Sums of squares for the chain of Heisenberg dimers with Ising links in a field

Each cell n ∈ ℤ has two spins ½, with Pauli matrices (Xₙ, Yₙ, Zₙ) and (X′ₙ, Y′ₙ, Z′ₙ), and

H = Σₙ [XₙX′ₙ + YₙY′ₙ + ZₙZ′ₙ + 1.5 X′ₙXₙ₊₁ − 0.5 (Zₙ + Z′ₙ)].

Bound the ground-state energy per cell, e, by writing H as a constant plus squares.

Bounds are rounded outwards (lower ones down, upper ones up), but values after ≈ are rounded to the nearest. Gaps come from the printed numbers, unless stated otherwise.

Term by term, e ≥ −5.5. Anticommuting terms do better: (X₁X′₁ − 0.5Z₁)² = 1.25 and (Y₁Y′₁ + 1.5X′₁X₂ − 0.5Z′₁)² = 3.5, which leaves Z₁Z′₁, so e ≥ −√1.25 − √3.5 − 1 ≥ −3.989.

A square A†A has a nonnegative mean, and a Pauli string's lies in [−1, 1]. Write ≃ for equality once summed over translates.
A = 7 + 4Y₁Y′₁ + 6X′₁X₂ has A†A = 101 + 56Y₁Y′₁ + 84X′₁X₂.
B = 1 − 2Z₁ − 2Z′₁ has B†B = 9 − 4Z₁ − 4Z′₁ + 8Z₁Z′₁.
The summand of H is then ≃ (1/56) A†A + (1/8) B†B − 41/14 + X₁X′₁, so e ≥ −41/14 − 1 = −55/14 ≈ −3.9286.

A better choice:
C = 12 + 4X′₁X₂ + 9Y₂Y′₂ + 4X′₂X₃ has C†C = 257 + 96X′₁X₂ + 216Y₂Y′₂ + 96X′₂X₃ + 32X′₁X₂X′₂X₃ ≃ 257 + 216Y₁Y′₁ + 192X′₁X₂ + 32X′₁X₂X′₂X₃.
D = 10X₁Y′₁ + 12Y₁X′₁ − 3iX′₁X₂ + 3iX′₂X₃ + 7Y₁X₂ has D†D = 311 + 240Z₁Z′₁ + 168X′₁X₂ − 60X₁Z′₁X₂ − 18X′₁X₂X′₂X₃.
E = 2 − 4Z′₁ − 4iX₁Y′₁ + 2Y₁Y′₁ + X′₁X₂ has E†E = 41 − 16Z₁ − 16Z′₁ + 32X₁X′₁ + 8Y₁Y′₁ + 4X′₁X₂ + 8X₁Z′₁X₂.
The summand of H is then ≃ (1/288) C†C + (1/240) D†D + (1/32) E†E − 1249/360 + (1/120) X′₁X₂ − (13/360) X′₁X₂X′₂X₃, so e ≥ −1249/360 − 1/120 − 13/360 = −253/72 ≈ −3.5139.

Matrix-product states of bond dimension χ give e ≤ −3.289 (χ = 2) and −3.304 (χ = 4 to 32). From its unrounded means, the best has ⟨C†C⟩ = 5.5, ⟨D†D⟩ = 34.4 and ⟨E†E⟩ = 0.48. With their weights these contribute 0.019 + 0.143 + 0.015 = 0.177 to its excess of about 0.210 over −253/72, and the leftover strings the rest. The best product state found has −2.571, which puts the correlation energy at about 0.733. Gaps to −3.304 below are fractions of that.

A semidefinite program finds the best squares built from all strings, of limited length, in a window of sites (ordered 1, 1′, 2, …), with leftover terms of H bounded by their size:

most factors | most sites spanned | window | strings | e ≥ | gap | time
1 | 1 | 4 | 13 | −4.50001 | 163% | 0.02 s
1 | 1 | 12 | 37 | −4.50001 | 163% | 0.03 s
2 | 2 | 4 | 40 | −3.512 | 28% | 0.02 s
2 | 2 | 10 | 112 | −3.356 | 7.1% | 0.2 s
2 | 3 | 6 | 100 | −3.395 | 12% | 0.1 s
3 | 3 | 4 | 112 | −3.512 | 28% | 0.08 s
3 | 3 | 6 | 208 | −3.383 | 11% | 0.8 s
2 | 3 | 10 | 184 | −3.353 | 6.7% | 1 s
3 | 4 | 6 | 397 | −3.383 | 11% | 3 s

So −3.353 ≤ e ≤ −3.304. The lower bound comes from the row (2, 3, 10), by a separate certificate that is not printed. The row (2, 2, 10) falls from −3.356 to −3.452 when the squares may not use Xₙ anywhere and −3.452 without X′ₙ. Dropping YₙZ′ₙ, ZₙY′ₙ, Y′ₙ, Yₙ, XₙZ′ₙ or ZₙX′ₙ alone widens its unrounded gap by under 2%. Other strings, which it uses no more than these, were not tested.

uncertified mean | best row's optimum | trial state
XₙX′ₙ | −0.996 | −0.996
YₙY′ₙ | −0.762 | −0.821
ZₙZ′ₙ | −0.757 | −0.817
X′ₙXₙ₊₁ | −0.537 | −0.430
Zₙ | 0.031 | 0.026
Z′ₙ | 0.031 | 0.026
XₙZ′ₙXₙ₊₁ | 0.070 | 0.058
X′ₙXₙ₊₁X′ₙ₊₁Xₙ₊₂ | 0.437 | 0.263